Temple and Lehmann bounds for a power-law potential in the s wave

In the continuum in three dimensions, H = −∇² + V(r) (ħ = 1, mass ½), with V(r) = r^(3/4). Bound the lowest level E with ℓ = 0, using N-term polynomials in r times r e^(−0.8r) or in r² times r e^(−0.2r²) as reduced radial functions. Errors are relative to the kinetic energy.

Bounds are rounded outwards (lower ones down, upper ones up), and Temple's parameter ρ is rounded down. Errors and the gap come from the printed numbers.

Temple's bound, E ≥ ⟨H⟩ − σ²/(ρ − ⟨H⟩) with σ² = ⟨H²⟩ − ⟨H⟩², follows from (H − E)(H − ρ) ≥ 0. It needs a ρ above ⟨H⟩ and no higher than the rest of this sector's spectrum. Interval arithmetic shows V ≥ 4.2794 − 0.00511875/sinh²(0.25r) − 3.45328125 sech²(0.25r). That Pöschl–Teller potential, a constant plus α²s(s − 1)/sinh²(αr) − α²b(b + 1) sech²(αr) with α = 0.25, s = 0.91 and b = 6.95, adds −α²(b − s − 2n)² to that constant for n nodes. It therefore has its second level at 4.2794 − (0.25·4.04)² ≈ 3.259, so take ρ = 3.25. For reference, node counting gives 2.10813660 < E < 2.10813661, with a kinetic energy near 0.575. The tables give the N-term Ritz upper bound, that state's variance and Temple bound, and Lehmann's lower bound. Brackets give errors from the middle of the node count's interval.

For u = r e^(−0.8r), Hu/u = 1.6/r − 0.64 + r^(3/4). ⟨1/r⟩ = 4/5 = 0.8 and ⟨r^(3/4)⟩ ≈ 1.55452, so ⟨H⟩ ≈ 2.19452. The square is 2.56/r² − 2.048/r + 3.2/r^(1/4) + 0.4096 − 1.28r^(3/4) + r^(3/2), so ⟨H²⟩ ≈ 3.2768 − 1.6384 + 2.8942 + 0.4096 − 1.9898 + 2.8737 ≈ 5.8261 and σ² ≈ 1.0102. Temple subtracts 1.0102/1.0555 ≈ 0.9571.
With u normalized and ru added, the matrices of 1, H and H² are S ≈ [[1, 1.875], [1.875, 4.6875]], H ≈ [[2.19452, 4.0434], [4.0434, 11.8163]] and G ≈ [[5.8261, 7.79139], [7.79139, 32.9572]]. From the unrounded entries, Ritz's equation is λ² − 5.92247λ + 8.17672 ≈ 0. Lehmann's bound, the best Temple bound in the span, is the root below ρ of det(G − ρH − λ(H − ρS)), here λ² − 19.6641λ + 36.0680 ≈ 0.
N | Ritz | its σ² | its Temple bound | Lehmann
1 | 2.195 (15%) | 1.01 | 1.237 (152%) | 1.237 (152%)
2 | 2.192 (15%) | 0.802 | 1.433 (117%) | 2.047 (11%)
3 | 2.1248 (2.9%) | 0.0708 | 2.061 (8.2%) | 2.1014 (1.2%)
4 | 2.1097 (0.27%) | 0.0355 | 2.078 (5.2%) | 2.1026 (0.96%)
6 | 2.10878 (0.11%) | 0.0131 | 2.097 (1.9%) | 2.1069 (0.22%)
8 | 2.108149 (0.0022%) | 0.000663 | 2.10756 (0.10%) | 2.10801 (0.022%)
At N = 8 (80 ms), the Ritz state's innermost 1% of probability carries 86% of σ², and its outermost 1% carries 4%. The node count's ρ = 3.32 would take Lehmann's bound to 2.1081310 (0.00097%).

For u = r e^(−0.2r²), Hu/u = 1.2 + r^(3/4) − 0.16r². ⟨r^(3/4)⟩ ≈ 1.516976 and ⟨r²⟩ = 15/4 = 3.75, so ⟨H⟩ ≈ 2.116976. The square is 1.44 + 2.4r^(3/4) + r^(3/2) − 0.384r² − 0.32r^(11/4) + 0.0256r⁴, so ⟨H²⟩ ≈ 1.44000 + 3.64074 + 2.54180 − 1.44000 − 2.27546 + 0.60000 ≈ 4.50708 and σ² ≈ 0.02549. Temple subtracts 0.02549/1.133 ≈ 0.02250.
Adding r²u gives S ≈ [[1, 3.75], [3.75, 23.4375]], H ≈ [[2.11698, 7.86082], [7.86082, 61.4215]] and G ≈ [[4.50708, 16.5342], [16.5342, 172.673]]. From the unrounded entries, Ritz's equation is λ² − 5.555411λ + 7.278438 ≈ 0. Lehmann's is λ² − 6.207265λ + 8.615317 ≈ 0.
N | Ritz | its σ² | its Temple bound | Lehmann
1 | 2.1170 (1.5%) | 0.0255 | 2.094 (2.5%) | 2.094 (2.5%)
2 | 2.1165 (1.5%) | 0.0257 | 2.093 (2.6%) | 2.095 (2.3%)
3 | 2.10893 (0.14%) | 0.00555 | 2.1040 (0.72%) | 2.1046 (0.62%)
4 | 2.10873 (0.10%) | 0.00438 | 2.1048 (0.58%) | 2.1050 (0.55%)
6 | 2.10827 (0.023%) | 0.00159 | 2.1068 (0.23%) | 2.1069 (0.22%)
8 | 2.108185 (0.0084%) | 0.000800 | 2.10748 (0.11%) | 2.10750 (0.11%)
At N = 8 (0.1 s), the Ritz state's innermost 1% of probability carries 44% of σ², and its outermost 1% carries 6%.

With ρ = 3.25, the tables give at best 2.10801 ≤ E ≤ 2.108149, a gap of 0.024%.